Sharing the kinetic energy among the terms of the Cornell potential for charmonium

In the continuum in three dimensions, H = −0.625∇² + V(r), in GeV and GeV⁻¹, for two quarks of mass 1.6, with V(r) = −0.6/r + 0.15r. Bound the lowest level E for ℓ = 0, ℓ = 1 and ℓ = 3 by splitting H into two one-term problems. Errors, in brackets, are relative to the kinetic energy.

Bounds are rounded outwards (lower ones down, upper ones up), and the scaled levels ε are rounded down. Errors come from the printed numbers.

Give each term a share x of T = −0.625∇². The lowest level of a sum is at least the sum of the lowest levels, which by scaling are 0.576ε/x for −0.6/r and 0.625·0.24^(2/3) x^(1/3) ε for 0.15r. Each ε is the level for coefficients of unit size. It depends on λ, where the centrifugal term is (λ² − ¼)/r². For −1/r, ε = −1/(1 + 2λ)². Validated node counts bound ε from below in the other cases. The best shares make ⟨T⟩ equal in the pieces' own ground states. Next, λ²/r² can have its own shares y, so that a piece's kinetic part is proportional to x(−d²/dr² − 1/(4r²)) + yλ²/r², and its own λ is λ√(y/x). The best y make the pieces agree on ⟨1/r²⟩ too. Moments are uncertified, as is a piece's slack, which is its energy in the true state minus its lowest level. Errors are measured from the middle of the true level's interval.

For ℓ = 0, λ = 0.5, and the true level has 0.188301 < E < 0.188302, ⟨T⟩ ≈ 0.364 and ⟨1/r²⟩ ≈ 1.03. With ε = −0.25 and 2.3381, equal shares give −0.2880 + 0.4479, or E ≥ 0.159 (8.0%), and ⟨T⟩ ≈ 0.576 and 0.299. Shares 0.629 and 0.371 give −0.2289 + 0.4055, or E ≥ 0.176 (3.4%), with ⟨T⟩ ≈ 0.364 and 0.364, and ⟨1/r²⟩ ≈ 1.16 and 0.841. With both kinds of share:
term | x | y | own λ | ε | level | ⟨1/r²⟩ | share of slack
−0.6/r | 0.51 | 0.766 | 0.61277 | −0.201896 | −0.22802 | 1.05 | 52%
0.15r | 0.49 | 0.234 | 0.34553 | 2.16109 | 0.41124 | 1.05 | 48%
This sums to E ≥ 0.1832 (1.4%), so y removes 59% of the error. The radial function exp(−½r/b) has ⟨H⟩ ≈ 0.15625/b² − 0.3/b + 0.45b. At b = 0.643 that is 0.3779 − 0.4666 + 0.2894, so E ≤ 0.201 (3.5%). The radial function exp(−½(r/b)^1.3) has ⟨H⟩ ≈ 0.3681197/b² − 0.454598/b + 0.275091b. At b = 1.01 that is 0.360866 − 0.450097 + 0.277842, so E ≤ 0.18862 (0.088%).

For ℓ = 1, λ = 1.5, and the true level has 0.6064563 < E < 0.6064564, ⟨T⟩ ≈ 0.349 and ⟨1/r²⟩ ≈ 0.165. With ε = −0.0625 and 3.36125, equal shares give −0.0720 + 0.6439, or E ≥ 0.571 (10%), and ⟨T⟩ ≈ 0.144 and 0.429. Shares 0.321 and 0.679 give −0.11215 + 0.71309, or E ≥ 0.6009 (1.6%), with ⟨T⟩ ≈ 0.349 and 0.350, and ⟨1/r²⟩ ≈ 0.186 and 0.157. With both kinds of share:
term | x | y | own λ | ε | level | ⟨1/r²⟩
−0.6/r | 0.17 | 0.389 | 2.2690 | −0.0326049 | −0.110473 | 0.165
0.15r | 0.83 | 0.611 | 1.2870 | 3.15743 | 0.716221 | 0.165
This sums to E ≥ 0.60574 (0.21%), so y removes 87% of the error. The radial function r exp(−½(r/b)^1.5) has ⟨H⟩ ≈ 0.759271/b² − 0.3249438/b + 0.3239556b. At b = 1.47 that is 0.3513679 − 0.2210502 + 0.4762147, so E ≤ 0.606533 (0.022%).

For ℓ = 3, λ = 3.5, and the true level has 1.0971250 < E < 1.0971251, ⟨T⟩ ≈ 0.449 and ⟨1/r²⟩ ≈ 0.0475. With ε = −0.015625 and 5.05092, equal shares give −0.0180 + 0.9676, or E ≥ 0.949 (33%), and ⟨T⟩ ≈ 0.0360 and 0.645. Shares 0.141 and 0.859 give −0.063830 + 1.158926, or E ≥ 1.0950 (0.47%), with ⟨T⟩ ≈ 0.453 and 0.450, and ⟨1/r²⟩ ≈ 0.0517 and 0.0470. With both kinds of share:
term | x | y | own λ | ε | level | ⟨1/r²⟩
−0.6/r | 0.058 | 0.159 | 5.7950 | −0.00630885 | −0.0626534 | 0.0474
0.15r | 0.942 | 0.841 | 3.3070 | 4.90122 | 1.1596903 | 0.0475
This sums to E ≥ 1.097036 (0.020%), so y removes 96% of the error. The radial function r³ exp(−½(r/b)^1.7) has ⟨H⟩ ≈ 1.757714/b² − 0.2474955/b + 0.39082863b. At b = 1.98 that is 0.4483507 − 0.1249977 + 0.7738407, so E ≤ 1.097194 (0.015%).